Si–H stretches of ethylsilane with 2 quanta

In ethylsilane (SMILES CC[SiH3]), take 3 Si–H bonds that share their Si atom, namely those of the SiH₃ group, and no other motion. With Δrᵢ a bond's extension and Morse parameters a = 1.46 Å⁻¹, let xᵢ = aᵢΔrᵢ ∈ ℝ, pᵢ = −i∂/∂xᵢ and yᵢ = 1 − exp(−xᵢ). Masses, angles and B3LYP/def2-SVP force constants, rounded, give in cm⁻¹

H = 36.9(p₁² + p₂² + p₃²) − 0.81(p₁p₂ + p₁p₃) − 0.8p₂p₃ + 33400y₁² + 33200(y₂² + y₃²) + 680(y₁y₂ + y₁y₃) + 700y₂y₃.

With eigenvalues E₀ ≤ E₁ ≤ … counted by multiplicity, enclose the cluster E₄ to E₉, in which the bonds share 2 quanta. All claims are about this model, not about experiment.

Bounds, including derived ones and the highest Ritz value, are rounded outwards (lower ones down, upper ones up), and the fraction paid for each cross term is rounded up. Percentages come from the printed numbers.

Uncoupled, the Morse levels are 2220.324(v + ½) − 36.9(v + ½)² for bond 1 and 2213.667(v + ½) − 36.9(v + ½)² for bonds 2, 3. In products of those states the cluster's diagonal energies are 7517.5 for |200⟩; 7585.4 for |110⟩, |101⟩; 7504.2 for |020⟩, |002⟩; 7578.8 for |011⟩. Moving one quantum gives elements such as ⟨200|H|110⟩ = −1.1, ⟨110|H|101⟩ = −0.3, ⟨110|H|011⟩ = −0.8 and ⟨020|H|011⟩ = −0.4; for harmonic bonds 1 and 2 with a single quantum it would be −0.405·30.04 + 340/30.04 = −0.8, where 30.04 is the geometric mean of √(33400/36.9) and √(33200/36.9). The eigenvalues of this block are the usual local-mode estimate, and are not bounds.

To count levels, pay for each cross term out of its two squares (2|ab| ≤ a² + b²). That leaves 0.978 of the pᵢ² terms and 0.978 of the yᵢ² terms, so H is at least a sum of Morse oscillators with levels 2171.477(v + ½) − 36.0882(v + ½)² for bond 1 and 2164.966(v + ½) − 36.0882(v + ½)² for bonds 2, 3. It gives E₄ ≥ 7337, which is 166 too low. But it has just 10 states with at most 2 quanta, and the lowest of the others, |003⟩, proves E₁₀ ≥ 9285.4.

That is 1700 above the highest Ritz value in those 10 products, 7585.74, so Temple's inequality, with that Ritz vector's variance, gives E₉ ≥ 7583.81. For the other levels it would divide by spacings inside the cluster. Lehmann's method needs only the outer gap: if (H − λ)(H − 9285.4) is negative on a j-dimensional space, then E_(10−j) > λ. The table gives the distance between Lehmann's and Ritz's bounds before rounding (but with their floating-point margins), for three levels and for the widest in the cluster, which is also given relative to the cluster's spread of 81.7.

quanta in the basis | functions | E₀ | E₄ | E₉ | widest | widest/spread | time
≤ 2 | 10 | 0.019 | 2.1 | 1.9 | 2.9 | 3.5% | 60 ms
≤ 4 | 35 | 9.1×10⁻⁵ | 0.21 | 0.18 | 0.26 | 0.32% | 80 ms
≤ 6 | 84 | 9.4×10⁻⁷ | 0.0020 | 0.0018 | 0.0020 | 0.0024% | 200 ms
≤ 8 | 165 | 7.9×10⁻⁸ | 3.4×10⁻⁵ | 2.5×10⁻⁵ | 3.4×10⁻⁵ | 4.2×10⁻⁵% | 500 ms

The best enclosures are 3296.34629 ≤ E₀ ≤ 3296.34630 and the following. The last column is the Ritz state's weight on products with all quanta in one bond, uncertified.

level | enclosure | block's eigenvalue | which is | weight
E₄ | [7503.24753, 7503.24758] | 7504.159 | too high | 1.00
E₅ | [7503.28486, 7503.28491] | 7504.185 | too high | 1.00
E₆ | [7516.53933, 7516.53938] | 7517.445 | too high | 1.00
E₇ | [7577.62427, 7577.62431] | 7578.578 | too high | 0.0002
E₈ | [7584.38944, 7584.38948] | 7585.322 | too high | 0.0009
E₉ | [7584.94566, 7584.94570] | 7585.717 | too high | 0.0002

The same calculation encloses the lower clusters. The lowest 3 levels of a cluster span [7.5520, 7.5521] with 1 quantum and [13.291, 13.292] with 2. So for these Si–H bonds the span provably grows from 1 to 2 quanta.

Gaps and ratios use the printed bounds unless stated. Intermediate decimals and uncertified values are each rounded from full precision.